Forces and potentials from energy bounds for ¹Ag, ³B₃u and ¹B₃u in H₅³⁺ (flat bow tie, R = 1.25 bohr)

Two electrons move in the continuum around fixed nuclei: the equilateral triangles H(1)–H(2)–H(3) and H(1)–H(4)–H(5), of side R, point in opposite directions from H(1), in one plane, with H(2) on the same side as H(4), where R = 1.25. In atomic units Ĥ = h₁ + h₂ + 1/r₁₂, with h = −∇²/2 − 1/r_H(1) − 1/r_H(2) − 1/r_H(3) − 1/r_H(4) − 1/r_H(5). Energies omit the nuclear repulsion, 6·1/1.25 + 2·1/2.165 + 2·1/2.5 ≈ 6.524. The point group is D2h, with H(1) at (0, 0, 0) and H(2) at (−1.08, 0.63, 0) and the others placed by symmetry. In each of the sectors ¹Ag (totally symmetric), ³B₃u (transforming like x) and ¹B₃u, the levels are E₀ ≤ E₁ ≤ …, with each multiplet counted once. What does an enclosure of E₀ prove about the exact state?

Bounds are rounded outwards (lower ones and ρ down, upper ones up), and the factor 2λ + 2c − s is rounded up. Relative widths come from the printed numbers.

Certified lower bounds on the levels of h include −3.529 (1ag), −2.697 (1b₃u), −1.748 (2ag) and −1.204 (2b₃u). Their sums bound the levels of Ĥ, as the repulsion is positive. Bazley's projection, 1/r₁₂ ≥ (Q r₁₂ Q)⁻¹ with Q spanned by the pairs of 36 orbitals, restores part of it:

sector | some low configurations without repulsion | Bazley's E₀ ≥ | Bazley's E₁ ≥
¹Ag | (1ag)² −7.058, (1b₃u)² −5.394, 1ag 2ag −5.277 | −6.270 | −4.823
³B₃u | 1ag 1b₃u −6.226, 1ag 2b₃u −4.733, 1b₃u 2ag −4.445 | −5.700 | −4.392
¹B₃u | 1ag 1b₃u −6.226, 1ag 2b₃u −4.733, 1b₃u 2ag −4.445 | −5.437 | −4.371

A normalized ψ of K correlated Gaussians has λ = ⟨Ĥ⟩ and r = (Ĥ − λ)ψ. Even with half its kinetic energy, h is certified to stay above −4.4. So with T the electrons' kinetic energy and any s > 0, Ĥ + c ≥ (T + s)/2 for c = 8.8 + s/2. Given ρ ≤ E₁ and μ ≥ ⟨r|(Ĥ + c)⁻¹|r⟩, the weighted Temple inequality bounds λ − E₀ by ε = μ(ρ + c)/(ρ − λ). Where Bazley's bound on E₀ is closer, ε is the distance to that. The part χ of ψ orthogonal to the exact state lies above ρ and has ⟨χ|Ĥ − E₀|χ⟩ ≤ ε, so ‖χ‖² ≤ b = ε/(ρ − λ) and ⟨χ|T|χ⟩ ≤ τ = 2ε + (2λ + 2c − s)b. By hydrogen's inequality ⟨χ|1/r|χ⟩ ≤ ‖χ‖‖∇χ‖, its 1/r₁₂ is at most √(bτ), and its Σ1/r over both electrons twice that. For an operator A ≥ 0, √⟨A⟩ obeys the triangle inequality, so the exact mean lies between the two values (√⟨ψ|A|ψ⟩ ± √⟨χ|A|χ⟩)², once the larger is divided by 1 − b. Each step is rounded outwards, with μ covering the rounding of λ, and each ± has one more unit in its last digit for the rounding of the root before it.

¹Ag has ρ = −4.823, s = 2 and c = 9.8. Some smaller bases give:

K | λ | μ | ε | b | τ | √(T in ψ) ± √τ | exact T
16 | −6.2352 | 0.00328 | 0.0116 | 0.00822 | 0.0654 | 1.384 ± 0.257 | [1.2, 2.8]
32 | −6.23631 | 0.000573 | 0.00202 | 0.00143 | 0.0114 | 1.385 ± 0.108 | [1.63, 2.24]
64 | −6.236513 | 6.92×10⁻⁵ | 0.000244 | 0.000173 | 0.00138 | 1.3851 ± 0.0373 | [1.81, 2.03]

At K = 128 (52 s), λ = −6.2365351 and μ = 8.56×10⁻⁶. Rounding up, ε = 0.0000302, b = 0.0000302/1.4135351 = 2.14×10⁻⁵, τ = 2·0.0000302 + 5.13·2.14×10⁻⁵ = 0.000171 and √(bτ) = 6.05×10⁻⁵.

A | mean in ψ | its root ± √(bound in χ) | exact mean | relative width
T | 1.91868 | 1.3852 ± 0.0132 | [1.882, 1.956] | 3.9%
1/r₁₂ | 0.739675 | 0.86004 ± 0.00779 | [0.726, 0.754] | 3.8%
Σ1/r_H(1) | 2.42482 | 1.5572 ± 0.0111 | [2.390, 2.460] | 2.9%
Σ1/r_H(2) | 1.61752 | 1.2718 ± 0.0111 | [1.589, 1.646] | 3.5%

³B₃u has ρ = −4.392, s = 2 and c = 9.8. Some smaller bases give:

K | λ | μ | ε | b | τ | √(T in ψ) ± √τ | exact T
16 | −5.6903 | 0.00286 | 0.0097 | 0.00748 | 0.0660 | 1.548 ± 0.258 | [1.6, 3.3]
32 | −5.69133 | 0.000436 | 0.00182 | 0.00141 | 0.0125 | 1.548 ± 0.113 | [2.05, 2.77]
64 | −5.691484 | 5.53×10⁻⁵ | 0.000231 | 0.000178 | 0.00157 | 1.5481 ± 0.0398 | [2.27, 2.53]

At K = 128 (51 s), λ = −5.6915017 and μ = 7.23×10⁻⁶. Rounding up, ε = 0.0000301, b = 0.0000301/1.2995017 = 2.32×10⁻⁵, τ = 2·0.0000301 + 6.22·2.32×10⁻⁵ = 0.000205 and √(bτ) = 6.90×10⁻⁵.

A | mean in ψ | its root ± √(bound in χ) | exact mean | relative width
T | 2.39671 | 1.5481 ± 0.0145 | [2.351, 2.442] | 3.8%
1/r₁₂ | 0.512439 | 0.71585 ± 0.00832 | [0.500, 0.525] | 4.9%
Σ1/r_H(1) | 2.01117 | 1.4182 ± 0.0119 | [1.977, 2.046] | 3.4%
Σ1/r_H(2) | 1.64737 | 1.2835 ± 0.0119 | [1.616, 1.679] | 3.8%

¹B₃u has ρ = −4.371, s = 2 and c = 9.8. Some smaller bases give:

K | λ | μ | ε | b | τ | √(T in ψ) ± √τ | exact T
16 | −5.3893 | 0.00453 | 0.0242 | 0.0238 | 0.211 | 1.504 ± 0.461 | [1.0, 4.0]
32 | −5.39108 | 0.000784 | 0.00418 | 0.00410 | 0.0364 | 1.504 ± 0.192 | [1.7, 2.9]
64 | −5.391355 | 0.000112 | 0.000596 | 0.000585 | 0.00519 | 1.5044 ± 0.0722 | [2.05, 2.49]

At K = 128 (55 s), λ = −5.3913933 and μ = 1.45×10⁻⁵. Rounding up, ε = 0.0000772, b = 0.0000772/1.0203933 = 7.57×10⁻⁵, τ = 2·0.0000772 + 6.82·7.57×10⁻⁵ = 0.000671 and √(bτ) = 0.000226.

A | mean in ψ | its root ± √(bound in χ) | exact mean | relative width
T | 2.26341 | 1.5045 ± 0.0261 | [2.18, 2.35] | 7.5%
1/r₁₂ | 0.75274 | 0.8676 ± 0.0152 | [0.726, 0.780] | 7.2%
Σ1/r_H(1) | 2.06740 | 1.4378 ± 0.0214 | [2.00, 2.13] | 6.3%
Σ1/r_H(2) | 1.58503 | 1.2590 ± 0.0214 | [1.53, 1.64] | 6.9%

The total energy E is E₀ ∈ [λ − ε, λ] plus the centres' own [6.5237, 6.5238]. The virial theorem gives the force on a uniform stretch, −R dE/dR = E + ⟨T⟩:

state | E | E + ⟨T⟩ | dE/dR | the frame tends to
¹Ag | [0.2871, 0.2873] | [2.1691, 2.2433] | [−1.795, −1.735] | expand
³B₃u | [0.8321, 0.8323] | [3.1831, 3.2743] | [−2.620, −2.546] | expand
¹B₃u | [1.1322, 1.1325] | [3.3122, 3.4825] | [−2.79, −2.64] | expand

The exact means are ordered (with overlapping ones in braces) as follows.
T: ¹Ag < ¹B₃u < ³B₃u
1/r₁₂: ³B₃u < {¹Ag, ¹B₃u}
Σ1/r_H(1): {³B₃u, ¹B₃u} < ¹Ag
Σ1/r_H(2): {¹B₃u, ¹Ag, ³B₃u}